Barta bounds for the 2pπ level of BeLi⁶⁺ at R = 1

An electron in ℝ³ has H = −½Δ − 4/r_A − 3/r_B in atomic units, with A and B fixed 1 apart. With ξ = r_A+r_B and η = r_B−r_A, 2pπ is ρe^(iφ)f(ξ)g(η), in cylindrical ρ and φ, where f has no node and g has no node. We enclose its energy E without any integral.

Bounds are rounded outwards (lower ones down, upper ones up). Gaps come from the printed bounds.

The atomic ψ = ρe^(iφ)exp(−2r_A) has Hψ/ψ = −2 − 3/r_B, which has no floor. With both cusps, ρe^(iφ)exp(−2r_A − (3/2)r_B) has Hψ/ψ = −25/8 − 3cos θ, where AB subtends θ at the electron, so −49/8 ≤ E ≤ −1/8.

For E = −2p², 2r_Ar_B(H−E) acts on fg as the sum of
X = −(ξ²−1)∂² − 4ξ∂ + p²(ξ²−1) − 7ξ and Y = −(1−η²)∂² + 4η∂ + p²(1−η²) − η.
X's lowest eigenvalue α and Y's lowest β grow with p and cancel at 2pπ, so α + β ≥ 0 at some p proves E ≥ −2p². By Barta's inequality they lie within the ranges of Xf/f and Yg/g for positive trial functions.

From below, take p = 1.512, t = (ξ−1)/(ξ+1) in [0,1), and f = (ξ+1)^(0.315) e^(−1.512ξ)h(t). Then Xf/f has the term (3.024×2.315 − 7)ξ ≥ 0.00056, and the rest is −1.5826 − 0.4142t − [t(1−t)²h″ + (2 − 7.418t − 0.63t²)h′]/h. Put h = exp(∫v dt) with v = 0.053. That makes the rest
−1.6886 − 0.0239t + 0.0390t² − 0.0028t³,
whose turning and end values are −1.6886 at t = 0, −1.6923 at 0.32 and −1.6762 at 1. Adding the ξ term's 0.00056, α ≥ −1.692.
Put g = exp(∫v dη) with v = 0.295 + 0.471η. Then Yg/g = 2.2861 − η − 2.2861η² − (1−η²)(0.5580 + 0.2779η + 0.2218η²) + 4η(0.295 + 0.471η)
= 1.7281 − 0.0979η − 0.0660η² + 0.2779η³ + 0.2218η⁴,
whose turning and end values are 1.7040 at η = −1, 1.7038 at −0.98, 1.7459 at −0.32, 1.7010 at 0.35 and 2.0640 at 1. So β ≥ 1.701, α + β ≥ 0.009, and E ≥ −2(1.512)² ≥ −4.573. Here and below, coefficients are shown rounded, but each step and value uses the exact ones.

From above, take p = 1.495, and f = (ξ+1)^(0.34) e^(−1.495ξ)h(t). Then Xf/f has the term (2.99×2.34 − 7)ξ ≤ −0.0034, and the rest is −1.6966 − 0.4556t − [t(1−t)²h″ + (2 − 7.3t − 0.68t²)h′]/h. Put h = exp(∫v dt) with v = 0.06. That makes the rest
−1.8166 − 0.0212t + 0.048t² − 0.0036t³,
whose turning and end values are −1.8166 at t = 0, −1.8190 at 0.23 and −1.7934 at 1. Adding the ξ term's −0.0034, α ≤ −1.796.
Put g = exp(∫v dη) with v = 0.29 + 0.4η. Then Yg/g = 2.2350 − η − 2.2350η² − (1−η²)(0.4841 + 0.232η + 0.16η²) + 4η(0.29 + 0.4η)
= 1.7509 − 0.072η − 0.3109η² + 0.232η³ + 0.16η⁴,
whose turning and end values are 1.4400 at η = −1, 1.7548 at −0.10, 1.6650 at 0.66 and 1.7600 at 1. So β ≤ 1.760, α + β ≤ −0.036, and E ≤ −2(1.495)² ≤ −4.470.

At p = 1.512, α's floor −1.692 becomes −2.00 without the coefficient 0.053. At p = 1.512, β's floor 1.701 becomes 0.88 without the coefficient 0.295 and −0.18 without the coefficient 0.471. Without (ξ+1)^(0.315), Xf/f would fall like −0.952ξ and give no bound.

Tuning p and the polynomials in the two exponents, of the listed degrees in t and η, gives these bounds on E. It starts from a fit to the finite-difference results below. The slack is how far the floors lie under α and β at the true p.
degrees | lower | upper | gap/(−E) | slack under α, β | time
0, 0 | −7.34 | −4.09 | 72% | 0.3, 3 | 5 ms
0, 1 | −6.13 | −4.22 | 42% | 0.3, 2 | 50 ms
1, 2 | −4.567 | −4.505 | 1.4% | 0.0006, 0.04 | 70 ms
1, 3 | −4.548 | −4.528 | 0.44% | 0.0006, 0.008 | 70 ms
2, 4 | −4.5441 | −4.5416 | 0.055% | 2×10⁻⁵, 0.002 | 80 ms
3, 6 | −4.542806 | −4.542711 | 0.0021% | <10⁻⁶, 8×10⁻⁵ | 0.1 s
4, 8 | −4.5427602 | −4.5427569 | 7.3×10⁻⁵% | <10⁻⁶, 3×10⁻⁶ | 0.1 s

Finite differences, uncertified, give E ≈ −4.54276 and α = −β ≈ −1.729. At degree 2, the best Yg/g touches its floor at −0.98 (weight 0.14) and 0.36 (weight 0.86), the weights being the Lagrange multipliers of the search for the highest floor. As a distribution these have ⟨η⟩ = 0.17 and ⟨η²⟩ = 0.25, against the true 0.12 and 0.23.